Sharing the field among bonds: the XYZ model in a field on a graph of five sites and six bonds

Each site has a spin ½ with Pauli matrices X, Y, Z, and a string is a product of these. Enclose the lowest eigenvalue E₀ of
  (a) H = −4X₁X₂ − Y₁Y₂ − 4X₁X₃ − Y₁Y₃ − 3X₂X₃ + Z₂Z₃ − 3X₂X₄ + Z₂Z₄ − 3X₃X₄ + Z₃Z₄ − 7X₄X₅ − Y₄Y₅ + Z₄Z₅ − 4Z₁ − 6Z₂ − 6Z₃ − 8Z₄ − 4Z₅
  (b) H = −3X₁X₂ + Y₁Y₂ − 2X₁X₃ − Y₁Y₃ − 4X₂X₃ − Y₂Y₃ − 3X₂X₄ − 2Y₂Y₄ + Z₂Z₄ − 3X₃X₄ − Y₃Y₄ − Z₃Z₄ − 3X₄X₅ − 2Y₄Y₅ − Z₄Z₅ − 8Z₁ − 4Z₂ − 8Z₃ − 4Z₄ − 4Z₅
  (c) H = −4X₁X₂ − Y₁Y₂ − 4X₁X₃ − 4X₂X₃ − 3X₂X₄ − 5X₃X₄ − Y₃Y₄ + Z₃Z₄ − 5X₄X₅ − 2Y₄Y₅ − 3Z₁ − 6Z₂ − 3Z₃ − 3Z₄ − 8Z₅

Bounds are rounded outwards (lower ones down, upper ones up). Percentages come from the rounded numbers as printed.

(a) Giving each term its own lowest eigenvalue, E₀ ≥ −59. On one bond, ZZ = q = ±1 is conserved, so YY = −qXX and the second Z is q times the first. That leaves two anticommuting strings, so xXX + yYY + zZZ with fields −b and −b′ has the lowest level qz − √((x − qy)² + (b + qb′)²), listed below for q = 1 and then −1. Each site's field may be divided among its bonds so as to raise the total. Split H into the left sides of
  −4X₁X₂ − Y₁Y₂ − 2Z₁ − 2Z₂ ≥ min(−√(3² + 4²), −√(5² + 0²)) = −5
  −4X₁X₃ − Y₁Y₃ − 2Z₁ − 2Z₃ ≥ −5
  −3X₂X₃ + Z₂Z₃ − 2Z₂ − 2Z₃ ≥ min(1 − √(3² + 4²), −1 − √(3² + 0²)) = −4
  −3X₂X₄ + Z₂Z₄ − 2Z₂ − 2Z₄ ≥ −4
  −3X₃X₄ + Z₃Z₄ − 2Z₃ − 2Z₄ ≥ −4
  −7X₄X₅ − Y₄Y₅ + Z₄Z₅ − 4Z₄ − 4Z₅ ≥ min(1 − √(6² + 8²), −1 − √(8² + 0²)) = −9
So E₀ ≥ −31.

Both values of q tie on every bond, as these fields are tuned to make a product state exact. With ⟨Z⟩ = 1/2 and ⟨X⟩ = √3/2 on every site, ⟨H⟩ = −24·(3/4) + 4·(1/4) − 28·(1/2) = −31. The bounds meet, so E₀ = −31.

(b) Term by term, E₀ ≥ −57. Split H into the left sides of
  −3X₁X₂ + Y₁Y₂ − 6Z₁ + (1/2)Z₂ ≥ min(−√(4² + (11/2)²), −√(2² + (13/2)²)) = −√185/2
  −2X₁X₃ − Y₁Y₃ − 2Z₁ − Z₃ ≥ min(−√(1² + 3²), −√(3² + 1²)) = −√10
  −4X₂X₃ − Y₂Y₃ − Z₂ − (9/2)Z₃ ≥ min(−√(3² + (11/2)²), −√(5² + (7/2)²)) = −√157/2
  −3X₂X₄ − 2Y₂Y₄ + Z₂Z₄ − (7/2)Z₂ − (7/2)Z₄ ≥ min(1 − √(1² + 7²), −1 − √(5² + 0²)) = 1 − 5√2
  −3X₃X₄ − Y₃Y₄ − Z₃Z₄ − (5/2)Z₃ − (1/2)Z₄ ≥ min(−1 − √(2² + 3²), 1 − √(4² + 2²)) = −1 − √13
  −3X₄X₅ − 2Y₄Y₅ − Z₄Z₅ − 4Z₅ ≥ min(−1 − √(1² + 4²), 1 − √(5² + 4²)) = 1 − √41
So E₀ ≥ −32.3078.

For an upper bound, take these blocks side by side (unnormalized, with Z = 1 on ↑):
  6|↑↑⟩ − 3|↑↓⟩ − |↓↑⟩ + |↓↓⟩ on sites 1 and 2, with ⟨X₁⟩ = −18/47, ⟨Y₁⟩ = ⟨Y₂⟩ = 0, ⟨Z₁⟩ = 43/47, ⟨X₂⟩ = −38/47, ⟨Z₂⟩ = 27/47, ⟨X₁X₂⟩ = 18/47, ⟨Y₁Y₂⟩ = −6/47
  7|↑↑⟩ − 3|↑↓⟩ − 2|↓↑⟩ + |↓↓⟩ on sites 3 and 4, with ⟨X₃⟩ = −34/63, ⟨Y₃⟩ = ⟨Y₄⟩ = 0, ⟨Z₃⟩ = 53/63, ⟨X₄⟩ = −46/63, ⟨Z₄⟩ = 43/63, ⟨X₃X₄⟩ = 26/63, ⟨Y₃Y₄⟩ = −2/63, ⟨Z₃Z₄⟩ = 37/63
  4|↑⟩ − |↓⟩ on site 5, with ⟨X₅⟩ = −8/17, ⟨Y₅⟩ = 0, ⟨Z₅⟩ = 15/17
A term's mean is the product of its parts' means in the blocks. This gives ⟨H⟩ = −3·(18/47) − 6/47 − 2·(−18/47)·(−34/63) − 4·(−38/47)·(−34/63) − 3·(−38/47)·(−46/63) + (27/47)·(43/63) − 3·(26/63) + 2/63 − 37/63 − 3·(−46/63)·(−8/17) − (43/63)·(15/17) − 8·(43/47) − 4·(27/47) − 8·(53/63) − 4·(43/63) − 4·(15/17) ≤ −30.8477.

Hence −32.3078 ≤ E₀ ≤ −30.8477, a gap of 4.7% of the trial energy's depth below the spectrum's mean (at 0). Numerically (uncertified) E₀ ≈ −31.2061, so the lower bound has 75% of the slack.

(c) Term by term, E₀ ≥ −53. Split H into the left sides of
  −4X₁X₂ − Y₁Y₂ − 2Z₁ − 2Z₂ ≥ min(−√(3² + 4²), −√(5² + 0²)) = −5
  −4X₁X₃ − Z₁ ≥ min(−√(4² + 1²), −√(4² + 1²)) = −√17
  −4X₂X₃ − (3/2)Z₂ ≥ min(−√(4² + (3/2)²), −√(4² + (3/2)²)) = −√73/2
  −3X₂X₄ − (5/2)Z₂ ≥ min(−√(3² + (5/2)²), −√(3² + (5/2)²)) = −√61/2
  −5X₃X₄ − Y₃Y₄ + Z₃Z₄ − 3Z₃ − (3/2)Z₄ ≥ min(1 − √(4² + (9/2)²), −1 − √(6² + (3/2)²)) = −1 − 3√17/2
  −5X₄X₅ − 2Y₄Y₅ − (3/2)Z₄ − 8Z₅ ≥ min(−√(3² + (19/2)²), −√(7² + (13/2)²)) = −√397/2
So E₀ ≥ −6 − 5√17/2 − √61/2 − √73/2 − √397/2 ≥ −34.4474.

For an upper bound, take these blocks side by side:
  3|↑⟩ + 2|↓⟩ on site 1, with ⟨X₁⟩ = 12/13, ⟨Y₁⟩ = 0, ⟨Z₁⟩ = 5/13
  5|↑⟩ + 3|↓⟩ on site 2, with ⟨X₂⟩ = 15/17, ⟨Y₂⟩ = 0, ⟨Z₂⟩ = 8/17
  5|↑⟩ + 4|↓⟩ on site 3, with ⟨X₃⟩ = 40/41, ⟨Y₃⟩ = 0, ⟨Z₃⟩ = 9/41
  4|↑⟩ + 3|↓⟩ on site 4, with ⟨X₄⟩ = 24/25, ⟨Y₄⟩ = 0, ⟨Z₄⟩ = 7/25
  4|↑⟩ + |↓⟩ on site 5, with ⟨X₅⟩ = 8/17, ⟨Y₅⟩ = 0, ⟨Z₅⟩ = 15/17
This gives ⟨H⟩ = −4·(12/13)·(15/17) − 4·(12/13)·(40/41) − 4·(15/17)·(40/41) − 3·(15/17)·(24/25) − 5·(40/41)·(24/25) + (9/41)·(7/25) − 5·(24/25)·(8/17) − 3·(5/13) − 6·(8/17) − 3·(9/41) − 3·(7/25) − 8·(15/17) ≤ −32.2596.

Hence −34.4474 ≤ E₀ ≤ −32.2596, a gap of 6.8% of the trial energy's depth below the spectrum's mean (at 0). Numerically E₀ ≈ −32.6139, so the lower bound has 84% of the slack.